Casimir bounds for spins 1/2 on a hexagonal antiprism

All 12 sites have spin s = 1/2. H = Σ J Sᵢ·Sⱼ over 24 bonds:
J = 2 on 1–7, 1–8, 2–8, 2–9, 3–9, 3–10, 4–10, 4–11, 5–11, 5–12, 6–7, 6–12
J = 1 on 1–2, 1–6, 2–3, 3–4, 4–5, 5–6, 7–8, 7–12, 8–9, 9–10, 10–11, 11–12
Bound E₀, the lowest of its 4096 energies, by splitting H into solvable pieces.

Bounds are rounded outwards (lower ones down, upper ones up). Gaps come from the printed bounds.

If H is a sum of pieces, E₀ is at least the sum of their lowest eigenvalues. S(A) sums the spins on the sites A, so S(A)² = Σ s(s+1) + 2Σ Sᵢ·Sⱼ. Two such spins of sizes a and b, coupled to c (written a ⊗ b → c), have S(A)·S(B) = [c(c+1) − a(a+1) − b(b+1)]/2. Images are under the 24 symmetries generated by (2 6)(3 5)(7 8)(9 12)(10 11), (1 2 3 4 5 6)(7 8 9 10 11 12) and (1 7 6 12 5 11 4 10 3 9 2 8).

Minimizing each bond, E₀ ≥ −12×(1/2)×(1/2 + 1) − 12×2×(1/2)×(1/2 + 1) = −27. That would need S₁·S(2,6,7,8) = −4×0.75 = −3, below its minimum −1.5.

A star is a site with some of its neighbours. A linear program shares the couplings among stars:
  0.5 S₁·S(2,7,8) ≥ −0.5×(1/2)×(3/2 + 1) = −0.625 [24 images]
Pairs in several pieces get their full J: 2×0.5 = 1 on 1–2; 4×0.5 = 2 on 1–7 (and pairs equivalent by symmetry). So E₀ ≥ −24×0.625 = −15. No weights do better: ⟨Sᵢ·Sⱼ⟩ = −0.25 on 1–2, 1–6, 2–3, 3–4, 4–5, 5–6, 7–8, 7–12, 8–9, 9–10, 10–11, 11–12; −0.5 on 1–7, 1–8, 2–8, 2–9, 3–9, 3–10, 4–10, 4–11, 5–11, 5–12, 6–7, 6–12 obeys all such inequalities at this energy. But it makes S(1,2,8)² = 2.25 + 2×(−0.25 − 2×0.5) = −0.25, below its minimum 0.75.

Adding triangles:
  0.5 S(1,2,8)² ≥ 0.5×(1/2)×(3/2) = 0.375 [12 images]
Pairs in several pieces get their full J: 2×1 = 2 on 1–7 (and pairs equivalent by symmetry). Subtract the squares' s(s+1) terms, 18×0.75 = 13.5. So E₀ ≥ 12×0.375 − 13.5 = −9.

Any state's mean energy bounds E₀ from above. A collinear state with 2, 3, 4, 5, 7 down frustrates 1–6, 1–8, 2–3, 3–4, 4–5, 6–12, 8–9, 9–10, 10–11, 11–12 and gives −10×0.5 − 4×0.25 + 8×0.25 + 2×0.5 = −3. In a coupled state Sᵢ acts as gᵢS(A) (projection theorem), with g = 1 at first. Joining A to B adds the energy K times the product S(A)·S(B), where K = Σ J gᵢgⱼ over the bonds between them:
  S₆ with S₇, 1/2 ⊗ 1/2 → 0: product (0 − 0.75 − 0.75)/2 = −0.75, K = 2, energy −1.5.
  S₃ with S₁₀, 1/2 ⊗ 1/2 → 0: product (0 − 0.75 − 0.75)/2 = −0.75, K = 2, energy −1.5.
  S₅ with S₁₂, 1/2 ⊗ 1/2 → 0: product (0 − 0.75 − 0.75)/2 = −0.75, K = 2, energy −1.5.
  S₁ with S₈, 1/2 ⊗ 1/2 → 0: product (0 − 0.75 − 0.75)/2 = −0.75, K = 2, energy −1.5.
  S₂ with S₉, 1/2 ⊗ 1/2 → 0: product (0 − 0.75 − 0.75)/2 = −0.75, K = 2, energy −1.5.
  S₄ with S₁₁, 1/2 ⊗ 1/2 → 0: product (0 − 0.75 − 0.75)/2 = −0.75, K = 2, energy −1.5.
So E₀ ≤ −6×1.5 = −9, with S = 0.

method | certified E₀ | relative gap to −9.0000
24 bonds | ≥ −27.0000 | 200%
+ 132 stars | ≥ −15.0000 | 67%
+ 12 triangles | ≥ −9.0000 | 0
SDP, ⟨O†O⟩ ≥ 0 for O linear in the spins (6 moments, <0.1 s) | ≥ −13.5001 | 50%
SDP, O quadratic (90 moments, 0.2 s) | ≥ −9.00001 | <0.001%
collinear | ≤ −3.0000 | 67%
coupled | ≤ −9.0000 | 0

The bounds meet: E₀ = −9 exactly, and the coupled state minimizes every piece of the last split at once.